Density-matrix conditions for a ring of 9 sites with bonds to first and second neighbours in the attractive Hubbard model

The nine sites have one orbital each, and the 18 bonds are 1–2–…–9, 1–3, 1–8, 1–9, 2–4, 2–9, 3–5, 4–6, 5–7, 6–8 and 7–9. The Hamiltonian is H = −t Σ hᵢⱼ + U Σ nᵢ↑nᵢ↓, where hᵢⱼ = Σσ (c†ᵢσ cⱼσ + h.c.) hops along a bond. Here t = 1 and U = −4, so energies are in units of t.

We bound E₀, the lowest energy of this finite lattice model with five electrons and any spin, by minimizing ⟨H⟩ under conditions that every two-electron density matrix obeys. The dual solutions are verified in interval arithmetic.

Bounds are rounded outwards (lower ones down, upper ones up). Gaps, gains and their percentages come from the printed numbers, and those marked ≤ are rounded up.

The one-electron levels are −4, −1.879 (twice), 0.347 (twice), 1.532 (twice) and 2 (twice), so five free electrons leave an open shell, with three in the two orbitals at −1.879. The best determinant found gives E₀ ≤ −16.354 and a Lanczos vector of spin 1/2 over 3024 determinants gives E₀ ≤ −17.329, a correlation energy of 0.975.

Averaged over spin rotations and the 18 permutations of the sites that preserve H, the one- and two-electron density matrices have 130 distinct entries, which fix ⟨H⟩ and are tied by ⟨Σnᵢ⟩ = 5 and ⟨c†c(Σnᵢ − 5)⟩ = 0. Condition D asks for ⟨A†A⟩ ≥ 0 for every combination A of products cc, which gives blocks of 45 singlet and 36 triplet pairs. Alone, it lets all 10 electron pairs take the ground state of two electrons with the one-body terms divided by 4. That energy is at least −4.2987 for a singlet and −1.4699 for a triplet, so E₀ ≥ 10×(−4.2987) = −42.9870.

Q does the same for c†c†, and G for c†c less a constant, with 81 charge and 81 spin operators. T1 and T2 ask for ⟨A†A + AA†⟩ ≥ 0 with A made of ccc or of c†cc, in which three-electron terms cancel; T2 has 729 spin-½ and 324 spin-3/2 operators. Symmetry splits the blocks further.

conditions | largest block | seconds | E₀ ≥ | gap/correlation energy
DQ | 25 | 0.1 | −42.703 | 2602%
DG | 41 | 0.3 | −18.160 | 85%
DQG | 41 | 0.3 | −18.138 | 83%
DQG + T1 | 120 | 1.5 | −18.039 | 73%
DQG + T2 terms within a bond | 59 | 0.4 | −18.138 | 83%
DQG + T2 terms on any two sites | 113 | 0.8 | −18.126 | 82%
DQG + T1 + T2 | 365 | 30 | −17.910 | 60%
DQG at Sᶻ = ½, without the spin average | 81 | 1.5 | −17.594 | 27%

The optima found violate the missing conditions by these lowest eigenvalues, for A with a unit vector of coefficients over distinct products of spin orbitals.

optimum | Q (singlet, triplet) | G (charge, spin) | T1 (spin ½, 3/2) | T2 (spin ½, 3/2)
D | −0.25, −0.13 | −1.5, −2.3 | −0.55, −0.49 | −2.3, −2.3
DQ | imposed | −1.4, −1.6 | −0.37, −0.34 | −1.6, −1.6
DG | −0.052, −0.043 | imposed | −0.075, −0.069 | −0.083, −0.077
DQG | imposed | imposed | −0.043, −0.044 | −0.035, −0.034
DQG + T1 | imposed | imposed | imposed | −0.017, −0.013

A most violated T2 operator at the DQG optimum has 0%, 63% and 37% of its weight on one, two and three sites. Of the 0.228 that T1 and T2 gain together, T1 alone brings 43% and T2 within bonds 0%. Taking one block out of DQG lowers its unrounded bound by 23.652 for G's spin block, 0.060 for G's charge block, 0.053 for D's singlets, 0.020 for D's triplets, 0.006 for Q's triplets and 0.005 for Q's singlets. Some of the uncertified optimal moments compare with the symmetry-averaged trial state's as follows.

moment | DQ | DQG | all five | trial state
⟨n₁↑n₁↓⟩ | 1.058 | 0.169 | 0.171 | 0.132
⟨h₁₂⟩ | 0.273 | 0.819 | 0.795 | 0.870
⟨h₁₃⟩ | 0.239 | 0.521 | 0.511 | 0.528
⟨S₁·S₂⟩ | −0.021 | −0.049 | −0.047 | −0.048
⟨S₁·S₃⟩ | −0.018 | −0.023 | −0.022 | −0.021
natural occupation 2 | 0.797 | 1.327 | 1.283 | 1.405
natural occupation 3 | 0.797 | 1.327 | 1.283 | 1.405
natural occupation 4 | 0.468 | 0.109 | 0.126 | 0.063

As the electron number N varies, the first three rungs give these lower bounds.

N | best determinant | trial spin | E₀ ≤ | DQ | DG | DQG | last gap/correlation energy
2 | −8.44444 | 0 | −8.76167 | −8.76169 | −8.76168 | −8.76168 | ≤0.01%
3 | −10.787 | 1/2 | −11.218 | −15.800 | −11.640 | −11.640 | 98%
4 | −13.867 | 0 | −15.014 | −27.105 | −15.087 | −15.087 | 6.4%
5 | −16.354 | 1/2 | −17.329 | −42.703 | −18.160 | −18.138 | 83%
6 | −19.517 | 0 | −20.891 | −62.353 | −21.116 | −21.114 | 16%
7 | −20.538 | 1/2 | −21.856 | −85.933 | −23.238 | −23.149 | 98%